Order of two Bloch levels at Γ in a simple cubic lattice with space group P4₃32

A particle in the infinite continuum has H = −∇² + V, with

V = −0.2 C₁ + 0.8 C₂ + 0.2 C₃
C₁ = sin(x + y) + sin(x − y) + cyclic
C₂ = cos x cos y cos z + sin x sin y sin z
C₃ = sin 2x sin y + sin 2x cos z + cyclic

Lengths are in units of a/2π and energies of (2πħ/a)²/2m, for a cube of side a. Reciprocal vectors G = (h, j, l) have integer entries, and |G|² = h² + j² + l².

At Bloch vector k = (0, 0, 0), sector A is even under (x, y, z) → (−z + π/2, −y + π/2, −x + π/2), and odd under (x + π, −y + π, −z). Sector B is even under (x + 3π/2, −z + 3π/2, y + π/2), and odd under (−x + 3π/2, z + π/2, y + 3π/2). Bound their lowest levels, E_A and E_B, and Δ = E_B − E_A. “+ cyclic” adds the two images, under x → y → z → x, of all the terms before it in its sum.

Bounds are rounded outwards (lower ones down, upper ones up), and each term in a sum's upper bound is rounded up. Percentages, and bounds on Δ for this V, come from the printed numbers.

Term by term V ≥ −(0.2×6 + 0.8×2 + 0.2×6) = −4, and subdividing the cell proves V ≥ v = −2.02.

Sector A has symmetrized waves of kinetic energy 1, 2, 2, …, of which 14 are needed.

function | kinetic energy t | mean square
f₁ = cos x + sin z | 1 | 1
f₂ = sin x sin y + cos y cos z | 2 | 1/2
f₃ = sin x cos z | 2 | 1/4
f₄ = cos x sin y cos z + sin x cos y sin z | 3 | 1/4
f₅ = sin 2y | 4 | 1/2
f₆ = sin 2x cos y + sin y sin 2z | 5 | 1/2
f₇ = cos 2x sin z − cos x cos 2z | 5 | 1/2
f₈ = cos 2x cos y cos z − sin x sin y cos 2z | 6 | 1/4
f₉ = sin 2x sin y sin z + cos x cos y sin 2z | 6 | 1/4
f₁₀ = cos x sin 2y sin z | 6 | 1/8
f₁₁ = cos 2x sin 2y − sin 2y cos 2z | 8 | 1/2
f₁₂ = sin 2x sin 2z | 8 | 1/4
f₁₃ = sin 3x sin y − cos y cos 3z | 10 | 1/2
f₁₄ = sin 3x cos z − sin x cos 3z | 10 | 1/2

C₁f₁ = f₁ + 2 f₄ + f₆ + f₇
C₂f₁ = (1/2) f₂ + (1/2) f₈ + (1/2) f₉
C₃f₁ = (1/2) f₂ + f₃ + f₅ + f₉ + 2 f₁₀ + (1/2) f₁₁ + f₁₂ + (1/2) f₁₃ + (1/2) f₁₄
Vf₁ = −0.2 f₁ + 0.5 f₂ + 0.2 f₃ − 0.4 f₄ + 0.2 f₅ − 0.2 f₆ − 0.2 f₇ + 0.4 f₈ + 0.6 f₉ + 0.4 f₁₀ + 0.1 f₁₁ + 0.2 f₁₂ + 0.1 f₁₃ + 0.1 f₁₄

So f₁ has energy θ = 1 − 0.2 = 0.8, and squared couplings (after normalization) w₂ = 0.5²/2 = 0.125, w₃ = 0.2²/4 = 0.01, w₄ = 0.4²/4 = 0.04, w₅ = 0.2²/2 = 0.02, w₆ = 0.2²/2 = 0.02, w₇ = 0.2²/2 = 0.02, w₈ = 0.4²/4 = 0.04, w₉ = 0.6²/4 = 0.09, w₁₀ = 0.4²/8 = 0.02, w₁₁ = 0.1²/2 = 0.005, w₁₂ = 0.2²/4 = 0.01, w₁₃ = 0.1²/2 = 0.005 and w₁₄ = 0.1²/2 = 0.005. Orthogonal to f₁, H ≥ t + v ≥ 2 − 2.02 = −0.02. By the Schur complement, any E below −0.02 with Σ w/(t + v − E) ≤ θ − E is a lower bound. At E = −0.18 the sum is 0.135/0.16 + 0.04/1.16 + 0.02/2.16 + 0.04/3.16 + 0.15/4.16 + 0.015/6.16 + 0.01/8.16 ≤ 0.844 + 0.035 + 0.010 + 0.013 + 0.037 + 0.003 + 0.002 = 0.944, and θ − E = 0.98, so E_A ≥ −0.18. Temple's inequality gives nothing from f₁, since −0.02, the bound on the sector's second level, doesn't exceed θ. V averages 0 in f₂, so f₁ + u f₂ has energy (0.8 + 0.5 u + u²)/(1 + 0.5 u²), and u = −0.39 gives E_A ≤ 0.71.

Sector B starts at t = 1, 2, 3, …, of which ten are needed.

function | t | mean square
g₁ = sin y − cos z | 1 | 1
g₂ = cos x cos y − sin x sin z | 2 | 1/2
g₃ = cos x sin y sin z − sin x cos y cos z | 3 | 1/4
g₄ = sin x sin 2y − cos x sin 2z | 5 | 1/2
g₅ = cos 2y cos z + sin y cos 2z | 5 | 1/2
g₆ = sin x cos 2y sin z + cos x cos y cos 2z | 6 | 1/4
g₇ = cos x sin 2y cos z − sin x sin y sin 2z | 6 | 1/4
g₈ = sin 2x cos 2y + sin 2x cos 2z | 8 | 1/2
g₉ = cos x cos 3y + sin x sin 3z | 10 | 1/2
g₁₀ = cos 3y sin z + cos y sin 3z | 10 | 1/2

C₁g₁ = −g₁ + 2 g₃ + g₄ − g₅
C₂g₁ = −(1/2) g₂ − (1/2) g₆ + (1/2) g₇
C₃g₁ = (1/2) g₂ − g₇ − (1/2) g₈ − (1/2) g₉ − (1/2) g₁₀
Vg₁ = 0.2 g₁ − 0.3 g₂ − 0.4 g₃ − 0.2 g₄ + 0.2 g₅ − 0.4 g₆ + 0.2 g₇ − 0.1 g₈ − 0.1 g₉ − 0.1 g₁₀

Here θ = 1 + 0.2 = 1.2, and w₂ = 0.3²/2 = 0.045, w₃ = 0.4²/4 = 0.04, w₄ = 0.2²/2 = 0.02, w₅ = 0.2²/2 = 0.02, w₆ = 0.4²/4 = 0.04, w₇ = 0.2²/4 = 0.01, w₈ = 0.1²/2 = 0.005, w₉ = 0.1²/2 = 0.005 and w₁₀ = 0.1²/2 = 0.005. E must stay below 2 − 2.02 = −0.02. At E = −0.06 the sum is 0.045/0.04 + 0.04/1.04 + 0.04/3.04 + 0.05/4.04 + 0.005/6.04 + 0.01/8.04 ≤ 1.125 + 0.039 + 0.014 + 0.013 + 0.001 + 0.002 = 1.194, and θ − E = 1.26, so E_B ≥ −0.06. Temple fails, as −0.02 ≤ θ. V averages 0 in g₂, so g₁ + u g₂ has energy (1.2 − 0.3 u + u²)/(1 + 0.5 u²), and u = 0.35 gives E_B ≤ 1.15.

So far −0.77 ≤ Δ ≤ 1.33, which leaves the order open. Now let P project on a sector's n functions of least kinetic energy, listed above or not. Ritz's upper bound ignores the rest. Schur's lower bound keeps the couplings to them, but lowers V to −2.02 among them. Aronszajn's lowers W = V + 2.02 ≥ 0 to WP(PWP)⁻¹PW, and also bounds the second level, which Temple's inequality needs.

sector | n | Ritz (upper) | Schur | Aronszajn | Temple | (upper − best lower)/splitting | time
A | 1 | 0.80 | −0.18 | −0.11 | no bound | 178% | 3 ms
A | 3 | 0.69 | 0.46 | 0.49 | −0.11 | 39% | 3 ms
A | 8 | 0.627 | 0.568 | 0.571 | 0.421 | 11% | 4 ms
A | 20 | 0.58688 | 0.58589 | 0.58592 | 0.57868 | 0.19% | 5 ms
A | 44 | 0.586065 | 0.586042 | 0.586042 | 0.585717 | 0.0045% | 8 ms
A | 102 | 0.58604441 | 0.58604438 | 0.58604438 | 0.58604383 | 5.9×10⁻⁶% | 19 ms
B | 1 | 1.20 | −0.06 | −0.04 | no bound | 243% | 3 ms
B | 3 | 1.128 | 1.074 | 1.075 | 0.959 | 10% | 4 ms
B | 9 | 1.1016 | 1.0947 | 1.0949 | 1.0578 | 1.3% | 5 ms
B | 20 | 1.09640 | 1.09629 | 1.09629 | 1.09505 | 0.022% | 5 ms
B | 44 | 1.0963104 | 1.0963034 | 1.0963035 | 1.0961724 | 0.0014% | 9 ms

Hence 0.51025909 ≤ Δ ≤ 0.51026602, and A is lower. Among all the levels at this k (uncertified), E_A is shared by bands 2 to 4 and E_B is shared by bands 5 to 7.

First-order perturbation theory gives Δ = 0.4. Second order gives 0.8 − 0.135/1 − 0.04/2 − 0.02/3 − 0.04/4 − 0.15/5 − 0.015/7 − 0.01/9 ≈ 0.5951 for A, which is provably too high, by about 1.8% of |Δ|. For B it gives 1.2 − 0.045/1 − 0.04/2 − 0.04/4 − 0.05/5 − 0.005/7 − 0.01/9 ≈ 1.1132, which is provably too high, by about 3.3% of |Δ|.

By Hellmann–Feynman, ⟨C⟩ is a level's slope in that term's amplitude. The means in the converged states are uncertified, and the last column is proved.

term | mean in f₁ | in state A | in g₁ | in state B | Δ without the term
C₁ | 1 | 1.39 | −1 | −0.58 | [0.107, 0.108]
C₂ | 0 | −0.26 | 0 | −0.21 | [0.426, 0.427]
C₃ | 0 | −0.70 | 0 | 0.13 | [0.372, 0.373]